A wire network of four cells at flux 3/8 per square

1 · ·
1 2 3
4 · ·

Equal digits mark the unit squares of one cell, and thin wires follow the cells' outlines. With f = 3/8 flux quanta per square, bound the lowest eigenvalue λ of (−i d/ds − a)², where a is the vector potential along a wire and junctions are Kirchhoff. In a superconductor, λ sets the Little–Parks shift of Tc.

Bounds are rounded outwards (lower ones down, upper ones up). Percentages come from the printed bounds.

From the picture's lower left corner, the junctions are at A(1, 2), B(2, 2), C(0, 1), D(1, 1), E(2, 1). A ring of length P whose flux is δ from an integer costs at least (2πδ/P)². Share out each wire's kinetic energy among rings:

cells enclosed | wires | P | flux | level | share | share×level ≥
1 | AC AD CD | 6 | 3/4 | π²/144 | 1/4 | 0.0171
2 | AB AD BE DE | 4 | 3/8 | 9π²/256 | 1/4 | 0.0867
3 | BE BE′ | 4 | 3/8 | 9π²/256 | 1/4 | 0.0867
4 | CD CD′ | 4 | 3/8 | 9π²/256 | 1/4 | 0.0867
1, 2, 3 | AB AC BE′ CD DE | 10 | 3/2 | π²/100 | 1/4 | 0.0246
1, 2, 4 | AB AC BE CD′ DE | 10 | 3/2 | π²/100 | 1/2 | 0.0493

No wire's shares may exceed 1 in all, and each wire collects share×level from every ring through it. The phase θ is for later.

wire | cells beside it | ℓ | θ = 2πf∫x dy | share used | cost per probability
AB | 2 | 1 | 0 | 1 | 0.0867 + 0.0246 + 0.0493 = 0.1606
AC | 1 | 4 | 3π/4 | 1 | 0.0171 + 0.0246 + 0.0493 = 0.0910
AD | 1, 2 | 1 | −3π/4 | 1/2 | 0.0171 + 0.0867 = 0.1038
BE | 2, 3 | 1 | −3π/2 | 1 | 0.0867 + 0.0867 + 0.0493 = 0.2227
BE′ | 3 | 3 | −9π/4 | 1/2 | 0.0867 + 0.0246 = 0.1113
CD | 1, 4 | 1 | 0 | 3/4 | 0.0171 + 0.0867 + 0.0246 = 0.1284
CD′ | 4 | 3 | 3π/4 | 3/4 | 0.0867 + 0.0493 = 0.1360
DE | 2 | 1 | 0 | 1 | 0.0867 + 0.0246 + 0.0493 = 0.1606

The cheapest wire bounds the whole, so λ ≥ 0.0910, set by AC. From above, London's trial state has constant modulus. If its phase winds (1, 0, 0, 0) times around the cells, its loop currents 2πj obey Kirchhoff's equations, with lengths as resistances and winding − flux as the source:

6j₁ − j₂ − j₄ = 1 − 3/4
−j₁ + 4j₂ − j₃ = −3/8
−j₂ + 4j₃ = −3/8
−j₁ + 4j₄ = −3/8

Thus j ≈ (0.0057, −0.1235, −0.1246, −0.0923), and Σj×(right side) ≈ 0.1291. Times 4π², over the total length 15, this gives λ ≤ 0.3398. The windings (1, 0, 1, 0) give the next-lowest value, 0.3878.

Solving on each wire gives an exact count. The levels below k² number Σ⌊kℓ/π⌋ plus the negative pivots of the Hermitian matrix with diagonal Σ cot kℓ and off-diagonals −Σexp(iθ)/sin kℓ.

Here every kℓ is below π, so only the pivots count.

k | pivots, A to E | count
0.4651 | 3.69, 2.81, 1.44, 0.671, 0.0029 | 0
0.4652 | 3.69, 2.81, 1.43, 0.665, −0.023 | 1

The count gives 0.216318 ≤ λ ≤ 0.216412. The rings reach 42% of that upper bound, and London's exceeds it by 57%.

The three methods at this and other fields:

flux f | rings' bound, best shares | λ | London's bound | windings
1/16 | 0.0149 | 0.0218 to 0.0219 | 0.0220 | (0, 0, 0, 0)
1/8 | 0.0596 | 0.0857 to 0.0858 | 0.0878 | (0, 0, 0, 0)
3/16 | 0.102 | 0.172 to 0.173 | 0.198 | (0, 0, 0, 0)
1/4 | 0.108 | 0.199 to 0.200 | 0.211 | (1, 0, 0, 0)
3/8 | 0.0920 | 0.216318 to 0.216412 | 0.340 | (1, 0, 0, 0)
1/2 | 0.154 | 0.225 to 0.226 | 0.428 | (1, 0, 1, 1)